Concavity in a coupling for the spin-1/2 XXZ model on a graph of five sites and five bonds

The bonds ⟨ij⟩ are 1–2, 1–3, 2–4, 3–4, 4–5. H = Σ J [SᵢˣSⱼˣ + SᵢʸSⱼʸ + Δ SᵢᶻSⱼᶻ], in the sector whose total Sᶻ is N below its maximum. Bound the lowest eigenvalue E(Δ) over the whole range given, and at its midpoint the ground-state mean O of dH/dΔ, which is Σ J SᵢᶻSⱼᶻ.
  (a) N = 2; J = 4; 0 ≤ Δ ≤ 2
  (b) N = 2; J = 4 on 2–4, 3–4 and 8 elsewhere; −1 ≤ Δ ≤ 1
  (c) N = 2; J = 4; −1 ≤ Δ ≤ 3

Bounds are rounded outwards (lower ones down, upper ones up). Percentages come from the rounded numbers as printed.

(a) Turn sites 1 and 4 by π about z, which reverses the sign of the transverse terms (Marshall). No off-diagonal element is positive, so by Perron–Frobenius some ground state is nonnegative and has every symmetry. Up to the site permutation (2 3), the amplitudes (with their weights) are ψ₁ on ↓↓↑↑↑ (2), ψ₂ on ↓↑↑↓↑ (1), ψ₃ on ↓↑↑↑↓ (1), ψ₄ on ↑↓↓↑↑ (1), ψ₅ on ↑↓↑↓↑ (2), ψ₆ on ↑↓↑↑↓ (2), ψ₇ on ↑↑↑↓↓ (1). The weight w counts the configurations that share an amplitude. H is symmetric for the squared norm Σ wψ², and ⟨H⟩ = Σ wψ(Hψ)/Σ wψ². On the amplitudes, H acts as
  (Hψ)₁ = Δψ₁ − 2ψ₂ − 2ψ₄
  (Hψ)₂ = −4ψ₁ − 5Δψ₂ − 2ψ₃ − 4ψ₅
  (Hψ)₃ = −2ψ₂ − Δψ₃ − 4ψ₆
  (Hψ)₄ = −4ψ₁ − 3Δψ₄ − 4ψ₅
  (Hψ)₅ = −2ψ₂ − 2ψ₄ − Δψ₅ − 2ψ₆
  (Hψ)₆ = −2ψ₃ − 2ψ₅ − Δψ₆ − 2ψ₇
  (Hψ)₇ = −4ψ₆ + Δψ₇

For any positive ψ, the lowest level is a weighted average of the entry-by-entry ratios Hψ/ψ, as the overlap of ψ with that nonnegative ground state shows. So the least ratio is a lower bound (Barta). Barta's bound at the two ends:
  at Δ = 0, ψ = (31, 55, 35, 44, 40, 29, 18) gives Hψ = (−198, −354, −226, −284, −256, −186, −116) and E ≥ −226/35 ≥ −6.46
  at Δ = 2, ψ = (10, 55, 13, 16, 15, 6, 2) gives Hψ = (−122, −676, −160, −196, −184, −72, −20) and E ≥ −160/13 ≥ −12.31
A minimum of linear functions is concave, so in between E lies above the chord through these bounds: E ≥ −6.46 − 2.925Δ.

The trial state (4, 13, 5, 7, 6, 3, 1) gives
  E ≤ [−320 − 650 − 190 − 280 − 552 − 144 − 12 + (32 − 845 − 25 − 147 − 72 − 18 + 1)Δ]/(32 + 169 + 25 + 49 + 72 + 18 + 1) = (−2148 − 1074Δ)/366,
so −9.385 ≤ E(1) ≤ −8.8. The midpoint's ground state is a trial state at both ends, so E(midpoint ± s) ≤ E(midpoint) ± sO. Thus (−12.31 + 8.8) ≤ O ≤ (−8.8 + 6.46), or −3.510 ≤ O ≤ −2.340. Numerically (uncertified) E(1) ≈ −8.806 and O ≈ −2.935, so the range is 40% of |O|.

(b) Now
  (Hψ)₁ = 2Δψ₁ − 2ψ₂ − 4ψ₄
  (Hψ)₂ = −4ψ₁ − 8Δψ₂ − 4ψ₃ − 8ψ₅
  (Hψ)₃ = −4ψ₂ − 4Δψ₃ − 8ψ₆
  (Hψ)₄ = −8ψ₁ − 4Δψ₄ − 4ψ₅
  (Hψ)₅ = −4ψ₂ − 2ψ₄ − 2Δψ₅ − 4ψ₆
  (Hψ)₆ = −4ψ₃ − 4ψ₅ − 2Δψ₆ − 2ψ₇
  (Hψ)₇ = −4ψ₆ + 4Δψ₇

Barta's bound at the two ends:
  at Δ = −1, ψ = (1, 1, 1, 1, 1, 1, 1) gives Hψ = (−8, −8, −8, −8, −8, −8, −8) and E ≥ −8
  at Δ = 1, ψ = (5, 26, 16, 8, 12, 9, 2) gives Hψ = (−74, −388, −240, −120, −180, −134, −28) and E ≥ −15
The chord gives E ≥ −11.5 − 3.5Δ.

The trial state (5, 13, 11, 7, 9, 8, 3) gives
  E ≤ [−540 − 1768 − 1276 − 532 − 1764 − 1376 − 96 + (100 − 1352 − 484 − 196 − 324 − 256 + 36)Δ]/(50 + 169 + 121 + 49 + 162 + 128 + 9) = (−7352 − 2476Δ)/688,
so −11.500 ≤ E(0) ≤ −10.68. The ends then give (−15 + 10.68) ≤ O ≤ (−10.68 + 8), or −4.320 ≤ O ≤ −2.680. Numerically E(0) ≈ −10.689 and O ≈ −3.533, so the range is 46% of |O|.

(c) Now
  (Hψ)₁ = Δψ₁ − 2ψ₂ − 2ψ₄
  (Hψ)₂ = −4ψ₁ − 5Δψ₂ − 2ψ₃ − 4ψ₅
  (Hψ)₃ = −2ψ₂ − Δψ₃ − 4ψ₆
  (Hψ)₄ = −4ψ₁ − 3Δψ₄ − 4ψ₅
  (Hψ)₅ = −2ψ₂ − 2ψ₄ − Δψ₅ − 2ψ₆
  (Hψ)₆ = −2ψ₃ − 2ψ₅ − Δψ₆ − 2ψ₇
  (Hψ)₇ = −4ψ₆ + Δψ₇

Barta's bound at the two ends:
  at Δ = −1, ψ = (1, 1, 1, 1, 1, 1, 1) gives Hψ = (−5, −5, −5, −5, −5, −5, −5) and E ≥ −5
  at Δ = 3, ψ = (6, 50, 9, 8, 9, 3, 1) gives Hψ = (−98, −828, −139, −132, −149, −47, −9) and E ≥ −16.56
The chord gives E ≥ −7.89 − 2.89Δ.

The trial state (4, 13, 5, 7, 6, 3, 1) gives
  E ≤ [−320 − 650 − 190 − 280 − 552 − 144 − 12 + (32 − 845 − 25 − 147 − 72 − 18 + 1)Δ]/(32 + 169 + 25 + 49 + 72 + 18 + 1) = (−2148 − 1074Δ)/366,
so −10.780 ≤ E(1) ≤ −8.8. The ends then give (−16.56 + 8.8)/2 ≤ O ≤ (−8.8 + 5)/2, or −3.880 ≤ O ≤ −1.900. Numerically E(1) ≈ −8.806 and O ≈ −2.935, so the range is 67% of |O|.